Is the CCSD density matrix that of any state? 2-azabutadiene (H₂CCHNCH₂) with C3–N at 1.8 Å, (6e, 6o)

The model geometry is C1, with these bond lengths in Å: C1–C2 1.33; C2–N 1.37; C3–N 1.25; C1–H1 1.07; C1–H2 1.08; C2–H3 1.08; C3–H4 1.08; C3–H5 1.09. Angles: N–C2–C1 125°, C3–N–C2 124°, H3–C2–C1 122°, H1–C1–C2 122°, H2–C1–C2 121°, H4–C3–N 118°, H5–C3–N 124°. Dihedrals: C3–N–C2–C1 52°, N–C2–C1–H1 172°, H2–C1–C2–N −4°, H4–C3–N–C2 −176°, H5–C3–N–C2 5°, H3–C2–C1–H1 0°. From there C3–N is set to 1.8 Å, the pieces moving rigidly. H is the Coulomb Hamiltonian of 6 electrons in the 6 natural orbitals of a singlet CASSCF/6-31G solution, with 12 inner orbitals kept full. This finite model is defined by its integrals in double precision, and its lower bounds say nothing about the continuum.

Orbitals (main atomic weights):
1: π(C1–C2, C2–N); C2 2p 31%, N 2p 30%, C1 2p 18%
2: σ(C3–N); N 2p 29%, C1 2p 26%, C3 2p 20%
3: π(C3–N); C3 2p 47%, N 2p 45%
4: π*(C3–N); C3 2p 52%, N 2p 40%
5: σ*(C3–N); C3 2p 23%, C1 2p 22%, N 2p 19%
6: π*(C1–C2, C2–N); C2 2p 32%, N 2p 27%, C1 2p 20%

The determinant Φ with occupations |222000⟩ lies at −170.6448 hartree. E is H's lowest singlet eigenvalue, in millihartree (mEh) from there, and −E will be called the correlation energy. Which positivity conditions do the CCSD moments break, and does that take the CCSD energy below E?

Energy bounds are rounded outwards (lower ones down, upper ones up), and the Hartree–Fock, MP2, CCSD and CCSD(T) energies towards E. The bounds' gaps, and the percentages that follow, come from the printed numbers.

⟨H⟩ is linear in the one- and two-electron density matrices (the moments), so its minimum under conditions that every state obeys is a lower bound, here certified in interval arithmetic. The minimizing moments are called the optimum. With annihilators a, occupations n = a†a and their total N, ⟨B†B⟩ ≥ 0 for any linear combination B of monomials aa (D), a†a† (Q) or a†a (G). For aaa (T1) or a†aa (T2), the three-electron terms cancel in ⟨B†B + BB†⟩ ≥ 0. The moments are spin-invariant, and obey the sum rules ⟨X(N − 6)⟩ = ⟨XS_z⟩ = 0 for X = 1 or a†a.

Full CI (175 singlet functions) gives a state Ψ with the leading weights |222000⟩ 0.762, |220200⟩ 0.119, |211110⟩ 0.026, |112011⟩ 0.020, |121101⟩ 0.011, |202020⟩ 0.010. Ψ proves E ≤ −172.919 and is numerically exact, so a lower bound's gap to that is its own slack. MP2, CCSD (iterated from the CISD amplitudes) and CCSD(T) are floating-point values for the same H, on the restricted Hartree–Fock solution that Φ relaxes to. Its HOMO–LUMO gap is 0.35 hartree. In mEh from Φ, it lies at −1.208, MP2 at −132.346, CCSD at −169.375 and CCSD(T) at −170.885.

The CCSD moments are symmetrized matrix elements between its left (Λ) and right states. They obey the sum rules and give its energy, but since the two states differ, squares need not be positive. Like the optima, they are uncertified. In this selection, n with no arrow counts both spins, and S is an orbital's spin.
rounded mean of | Ψ | CCSD | DQG+T1+T2 | DQG
n₁ | 1.924 | 1.926 | 1.922 | 1.915
n₂ | 1.888 | 1.889 | 1.884 | 1.876
n₃ | 1.676 | 1.673 | 1.681 | 1.670
n₄ | 0.324 | 0.327 | 0.320 | 0.334
n₅ | 0.111 | 0.110 | 0.114 | 0.120
n₆ | 0.078 | 0.075 | 0.079 | 0.085
a†₄↑a†₄↓a₃↓a₃↑ | −0.326 | −0.329 | −0.323 | −0.331
a†₅↑a†₅↓a₂↓a₂↑ | −0.114 | −0.118 | −0.116 | −0.117
a†₆↑a†₆↓a₁↓a₁↑ | −0.079 | −0.082 | −0.079 | −0.112
S₄·S₅ | −0.022 | −0.027 | −0.022 | −0.028
S₂·S₃ | −0.021 | −0.026 | −0.022 | −0.026

An eigenvalue is the least value of a condition's mean square over B with coefficients of norm 1. For the CCSD moments:
condition | eigenvalue | its operator B
D | −0.0021 | 0.64 a₄↓a₄↑ − 0.46 a₅↓a₅↑ + 0.28 a₆↓a₄↑ − 0.28 a₆↑a₄↓ + 0.25 a₃↓a₃↑ + …
Q | −0.0022 | 0.63 a†₃↑a†₃↓ − 0.46 a†₂↑a†₂↓ + 0.25 a†₁↑a†₃↓ − 0.25 a†₁↓a†₃↑ + 0.25 a†₄↑a†₄↓ + …
G | −0.0031 | 0.39 a†₃↑a₄↑ + 0.39 a†₃↓a₄↓ + 0.38 a†₂↑a₅↑ + 0.38 a†₂↓a₅↓ − 0.28 a†₁↑a₅↑ + …
T1 | −0.00099 | 0.33 a₅↑a₄↓a₃↑ + 0.31 a₄↑a₃↓a₂↑ − 0.30 a₄↓a₃↑a₂↑ − 0.28 a₅↑a₄↑a₃↓ − 0.27 a₅↑a₃↓a₃↑ + …
T2 | −0.0074 | 0.45 n₄↓a₃↑ + 0.43 n₄↑a₃↑ − 0.43 a†₃↓a₄↓a₄↑ − 0.24 n₃↓a₃↑ + 0.22 n₅↑a₃↑ + …

CCSD violates D, for example on orbitals 3 [π(C3–N)] and 4 [π*(C3–N)]. Take B₁ = a₃↓a₃↑ and B₂ = a₄↓a₄↑.
rounded mean of | Ψ | CCSD
B₁†B₁ = n₃↑n₃↓ | 0.8126 | 0.8075
B₂†B₂ = n₄↑n₄↓ | 0.1359 | 0.1338
B₁†B₂ = a†₃↑a†₃↓a₄↓a₄↑ | −0.3258 | −0.3292
In the last column the cross term's size exceeds the Cauchy–Schwarz limit √(0.8075×0.1338) = 0.3287. For B = 2B₁ + 5B₂, ⟨B†B⟩ = 4×0.8075 + 25×0.1338 − 20×0.3292 = −0.0090, against 0.1319 in Ψ.

CCSD violates Q, for example on orbitals 3 [π(C3–N)], 4 [π*(C3–N)] and 5 [σ*(C3–N)]. Take B₁ = a†₅↑a†₅↓, B₂ = a†₄↑a†₄↓ and B₃ = a†₃↑a†₃↓.
rounded mean of | Ψ | CCSD
B₁†B₁ = (1−n₅↑)(1−n₅↓) = 1 − n₅↑ − n₅↓ + n₅↑n₅↓ | 0.9136 | 0.9119
B₂†B₂ = (1−n₄↑)(1−n₄↓) = 1 − n₄↑ − n₄↓ + n₄↑n₄↓ | 0.8118 | 0.8066
B₃†B₃ = (1−n₃↑)(1−n₃↓) = 1 − n₃↑ − n₃↓ + n₃↑n₃↓ | 0.1362 | 0.1342
B₁†B₂ = a₅↓a₅↑a†₄↑a†₄↓ = a†₄↑a†₄↓a₅↓a₅↑ | 0.0135 | 0.0145
B₁†B₃ = a₅↓a₅↑a†₃↑a†₃↓ = a†₃↑a†₃↓a₅↓a₅↑ | −0.0302 | −0.0276
B₂†B₃ = a₄↓a₄↑a†₃↑a†₃↓ = a†₃↑a†₃↓a₄↓a₄↑ | −0.3258 | −0.3292
For B = B₁ + 11B₂ + 27B₃, the last column gives ⟨B†B⟩ = 0.9119 + 121×0.8066 + 729×0.1342 + 22×0.0145 − 54×0.0276 − 594×0.3292 = −0.3739, against 3.5722 in Ψ.

The lower bounds L are:
conditions | L | gap over −E | seconds
DQ | −760.338 | 340% | 0.06
DQG | −184.418 | 6.6% | 0.1
DQG+T1 | −176.835 | 2.3% | 0.2
DQG+T1+T2 | −173.980 | 0.61% | 1.3
Each comes with an identity ⟨H⟩ − L = a sum of squares, which holds for any moments that obey the sum rules. Split by condition, the certificates found give, in mEh:
certificate | moments | D | Q | G | T1 | T2 | rounding | ⟨H⟩ − L
DQ | Ψ | 307.740 | 279.678 | – | – | – | 0.001 | 587.419
DQ | CCSD | 309.999 | 280.964 | – | – | – | 0.000 | 590.963
DQG | Ψ | 1.693 | 1.197 | 8.609 | – | – | 0.000 | 11.499
DQG | CCSD | 1.462 | 1.199 | 12.382 | – | – | 0.000 | 15.043
DQG+T1 | Ψ | 0.556 | 0.636 | 1.609 | 1.115 | – | 0.000 | 3.916
DQG+T1 | CCSD | −0.343 | −0.280 | 6.726 | 1.358 | – | −0.001 | 7.460
DQG+T1+T2 | Ψ | 0.003 | 0.003 | 0.494 | 0.021 | 0.539 | 0.001 | 1.061
DQG+T1+T2 | CCSD | −0.013 | −0.016 | 2.891 | 0.055 | 1.688 | 0.000 | 4.605

CCSD is at least 3.544 mEh above E (about 2.0% of −E), although no state has its moments. CCSD(T) is at least 2.034 mEh above E (about 1.2% of −E). MP2 is at least 40.573 mEh above E (about 23% of −E).